The best order of 6 unequal ions in a linear harmonic trap

6 classical particles move on the x axis: 2 of kind A (charge q = 1, trap energy 0.5x²), 3 of kind B (charge q = 1, trap energy 2x²) and 1 of kind C (charge q = 2, trap energy 2x²). A pair at distance r adds qq′/r. Find the order in the ground state, and enclose its energy E₀.

Bounds, including the cost of other orders, are rounded outwards (lower ones down, upper ones up), and the closest rival's energy down and its slack up. Percentages come from the printed bounds.

Clusters first. Write each trap energy as kx²/2. The k total 18, so Lagrange's identity bounds the trap energy below by Σ_pairs kk′r²/36, and each pair can be minimized alone.
pair | number | energy | best r | minimum
AA | 1 | (1/36)r² + 1/r | 2.621 | 0.5724
AB | 6 | (1/9)r² + 1/r | 1.651 | 0.9086
AC | 2 | (1/9)r² + 2/r | 2.08 | 1.4422
BB | 3 | (4/9)r² + 1/r | 1.04 | 1.4422
BC | 3 | (4/9)r² + 2/r | 1.31 | 2.2894
So E₀ ≥ 20.10. The sum of a triple's three such pair energies has the minimum (certified as below) ABA 2.414 (×3), ACA 3.572 (×1), ABB 3.417 (×6), ABC 4.756 (×6), BBB 4.827 (×1), BBC 6.527 (×3). Each pair lies in 4 triples, and dividing the total by 4 gives E₀ ≥ 21.06. The 15 clusters of 4, divided by 6, give 21.97. The 6 clusters of 5, divided by 4, give 22.83.

In a fixed order each pair energy is convex in x′ − x, so it lies above its tangent at trial positions, a constant force qq′/r². The particles then decouple. With G the net force on one from the others, minimizing kx²/2 − Gx gives E ≥ E_trial − Σ (kx − G)²/(2k) for that whole order. Take ABBBCA at −1.91, −0.9, −0.33, 0.21, 0.97, 2.12. For each later particle, a row gives the distance, the pair energy and the force on that particle.
A₁ | 1.01, 0.9901, 0.98 | 1.58, 0.63291, 0.401 | 2.12, 0.4717, 0.222 | 2.88, 0.69444, 0.241 | 4.03, 0.24814, 0.062
B₂ | 0.57, 1.75439, 3.078 | 1.11, 0.9009, 0.812 | 1.87, 1.06952, 0.572 | 3.02, 0.33113, 0.11
B₃ | 0.54, 1.85185, 3.429 | 1.3, 1.53846, 1.183 | 2.45, 0.40816, 0.167
B₄ | 0.76, 2.63158, 3.463 | 1.91, 0.52356, 0.274
C₅ | 1.15, 1.73913, 1.512
particle | G | kx | slack
A₁ | −1.906 | −1.91 | 8.0×10⁻⁶
B₂ | −3.592 | −3.6 | 8.0×10⁻⁶
B₃ | −1.3 | −1.32 | 5.0×10⁻⁵
B₄ | 0.726 | 0.84 | 0.0016
C₅ | 3.947 | 3.88 | 0.00056
A₆ | 2.125 | 2.12 | 1.3×10⁻⁵
The rows' pair energies sum to 3.03729 + 4.05594 + 3.79847 + 3.15514 + 1.73913, and the trap adds 7.87905. The minimum for ABBBCA is therefore in [23.6627, 23.6651].

trial for ABBBCA | lower | upper | gap/E₀
equal spacing 0.8 from −2, matched to the equilibrium | 18.6 | 25.2 | 28%
equilibrium rounded to 0.1 | 23.41 | 23.70 | 1.2%
equilibrium rounded to 0.01 | 23.6627 | 23.6651 | 0.010%
equilibrium rounded to 0.001 | 23.6647359 | 23.6647416 | 2.4×10⁻⁵%
Measured from the final upper bound, the cluster bounds leave 15%, 11%, 7.2% and 3.5%.

The closest rival, AABBBC, taken at −2.28, −1.43, −0.66, −0.11, 0.43, 1.26, has the unbalanced forces 0.007, −0.012, 0.018, 0.037, 0.073, −0.093, so it can't go below its energy less its slack, 24.086 − 0.003 = 24.083. Certifying all 30 orders (up to reflection) at their equilibria, in interval arithmetic, took 0.02 s. The table has the lowest 14 and the highest two.
rank | order | spacings | E, at least
1 | ABBBCA | 1.01, 0.57, 0.54, 0.77, 1.15 | 23.6647405
2 | AABBBC | 0.85, 0.77, 0.55, 0.54, 0.82 | 24.086
3 | ABBCBA | 1.01, 0.57, 0.68, 0.70, 1.01 | 24.618
4 | AACBBB | 0.83, 0.92, 0.72, 0.53, 0.58 | 25.40
5 | AABBCB | 0.85, 0.77, 0.55, 0.69, 0.71 | 25.53
6 | ABBBAC | 1.00, 0.56, 0.52, 0.58, 0.74 | 25.59
7 | ABABBC | 0.98, 0.51, 0.54, 0.53, 0.81 | 25.79
8 | AABCBB | 0.84, 0.78, 0.69, 0.67, 0.58 | 25.91
9 | ACBBAB | 1.14, 0.76, 0.53, 0.57, 0.52 | 26.16
10 | ABBABC | 1.00, 0.55, 0.50, 0.51, 0.80 | 26.19
11 | ACABBB | 1.12, 0.71, 0.54, 0.52, 0.58 | 26.73
12 | ACBABB | 1.14, 0.75, 0.51, 0.49, 0.56 | 26.93
13 | ABCBAB | 1.01, 0.69, 0.67, 0.57, 0.51 | 27.19
14 | ABBCAB | 1.01, 0.56, 0.67, 0.71, 0.51 | 27.29
29 | BACABB | 0.49, 0.69, 0.65, 0.48, 0.55 | 30.85
30 | BBAACB | 0.54, 0.46, 0.49, 0.64, 0.66 | 31.43
The first equilibrium's energy is at most 23.6647406. So 23.6647405 ≤ E₀ ≤ 23.6647406, and the ground state is ABBBCA. Any inequivalent order costs at least 0.42 more, about 1.8% of E₀.